Anisotropic Rabi model: which of two sectors lies lower

A doublet (σz = ±1, σ₊ = σ₋† = |↑⟩⟨↓|) couples to an untruncated oscillator a. In units of a's quantum,
H = a†a + 1.5σz + (aσ₊ + a†σ₋) + 1.5(a†σ₊ + aσ₋).
E₁ is the lowest energy among the states that H connects to |0,↓⟩ (no quanta), and E₂ the same for |0,↑⟩. Enclose E₂ − E₁.

Bounds, which may include a small safety margin, are rounded outwards (lower ones down, upper ones up), and pivots are rounded down. Gaps come from the printed numbers.

First sector. aσ₊ annihilates |0,↓⟩, and a†σ₊ and a†σ₋ alternately generate |0,↓⟩, |1,↑⟩, |2,↓⟩, |3,↑⟩, |4,↓⟩, …. In this chain d(n) = ⟨n|H|n⟩ and β(n) = ⟨n−1|H|n⟩², counting sites from 0.
|2j,↓⟩: d(2j) = 2j − 1.5, β(2j) = 2j.
|2j+1,↑⟩: d(2j+1) = (2j+1) + 1.5 = 2j + 2.5, β(2j+1) = 2.25(2j+1).
Thus d = −1.5, 2.5, 0.5, 4.5, 2.5, 6.5, 4.5, 8.5, … and β = 0, 2.25, 2, 6.75, 4, 11.25, 6, 15.75, ….

Second sector. aσ₋ annihilates |0,↑⟩, and a†σ₋ and a†σ₊ alternately generate |0,↑⟩, |1,↓⟩, |2,↑⟩, |3,↓⟩, |4,↑⟩, ….
|2j,↑⟩: d(2j) = 2j + 1.5, β(2j) = 2.25(2j).
|2j+1,↓⟩: d(2j+1) = (2j+1) − 1.5 = 2j − 0.5, β(2j+1) = 2j+1.
Thus d = 1.5, −0.5, 3.5, 1.5, 5.5, 3.5, 7.5, 5.5, … and β = 0, 1, 4.5, 3, 9, 5, 13.5, 7, ….

In the first sector, ψ = (50, −23, 22, −10, 6, −2) has Σψ² = 3653 and Σdψ² = −3750 + 1322.5 + 242 + 450 + 90 + 26 = −1619.5, and the links subtract 2(1150√2.25 + 506√2 + 220√6.75 + 60√4 + 12√11.25) ≥ 6344.8, so ⟨H⟩ ≤ (−1619.5 − 6344.8)/3653 ≤ −2.18. For any weight q > 0, a link can lower the energy by at most qψ(n)² + (β/q)ψ(n−1)², by a completed square. So H ≥ diag R, with R(n) = d(n) − q(n) − β(n+1)/q(n+1) and q(0) = 0. In the second sector, q(2j) = 0.9(2j) and q(2j+1) = 0.5(2j+1) give
R(2j) = 2j + 1.5 − 0.9(2j) − 2 = 0.2j − 0.5,
R(2j+1) = 2j − 0.5 − 0.5(2j+1) − 2.5 = j − 3.5.
Beyond site 6, R(n) ≥ R(7) = −0.5 ≥ x = −1.943, so there the pivots of H − x, eliminated inwards by p(n) = d(n) − x − β(n+1)/p(n+1), are at least q(n). From q(7) = 3.5, rounding down:
p(6): 9.443 − 7/3.5 → 7.443
p(5): 5.443 − 13.5/7.443 → 3.629
p(4): 7.443 − 5/3.629 → 6.065
p(3): 3.443 − 9/6.065 → 1.959
p(2): 5.443 − 3/1.959 → 3.911
p(1): 1.443 − 4.5/3.911 → 0.292
p(0): 3.443 − 1/0.292 → 0.018
All are positive, so E₂ ≥ −1.943 > −2.18 ≥ E₁.

Conversely, for E₂, ψ = (15, −50, 27, −24, 11, −6, 2) has Σψ² = 4191 and Σdψ² = 337.5 − 1250 + 2551.5 + 864 + 665.5 + 126 + 30 = 3324.5, and the links subtract 2(750√1 + 1350√4.5 + 648√3 + 264√9 + 66√5 + 12√13.5) ≥ 11439.6, so ⟨H⟩ ≤ (3324.5 − 11439.6)/4191 ≤ −1.936. For E₁, q(2j) = 0.5(2j) and q(2j+1) = 0.9(2j+1) give
R(2j) = 2j − 1.5 − 0.5(2j) − 2.5 = j − 4,
R(2j+1) = 2j + 2.5 − 0.9(2j+1) − 2 = 0.2j − 0.4.
Beyond site 5, R(n) ≥ R(6) = −1 ≥ x = −2.187, and from q(6) = 3:
p(5): 8.687 − 6/3 → 6.687
p(4): 4.687 − 11.25/6.687 → 3.004
p(3): 6.687 − 4/3.004 → 5.355
p(2): 2.687 − 6.75/5.355 → 1.426
p(1): 4.687 − 2/1.426 → 3.284
p(0): 0.687 − 2.25/3.284 → 0.001
Hence 0.237 ≤ E₂ − E₁ ≤ −1.936 + 2.187 = 0.251.

With more digits, and the two gaps' sum relative to the splitting of about 0.243:
last site kept | E₁ | E₂ | both gaps/splitting | decided | time
1 | [−3.00, −1.99] | [−3.22, −0.91] | 14 | no | 6 ms
3 | [−2.214, −2.154] | [−2.20, −1.82] | 1.8 | no | 5 ms
5 | [−2.1856, −2.1808] | [−1.954, −1.927] | 0.13 | yes | 7 ms
7 | [−2.18328, −2.18307] | [−1.9402, −1.9390] | 0.0058 | yes | 6 ms
10 | [−2.18317642, −2.18317569] | [−1.9396932, −1.9396894] | 1.9e-5 | yes | 7 ms
So 0.2434824 ≤ E₂ − E₁ ≤ 0.2434871 from the last row, against 1 without the coupling. The last row's upper states have ⟨a†a⟩ ≈ 0.571 and ⟨σz⟩ ≈ −0.652, against ⟨a†a⟩ ≈ 1.55 and ⟨σz⟩ ≈ −0.482 (uncertified).

With the couplings scaled by λ:
λ | E₂ − E₁
0.25 | [0.935, 0.936]
0.5 | [0.759, 0.760]
0.75 | [0.511, 0.512]
1 | [0.243, 0.244]
1.25 | [0.0600, 0.0601]
1.5 | [0.00741, 0.00742]
2 | [0.0000278, 0.0000279]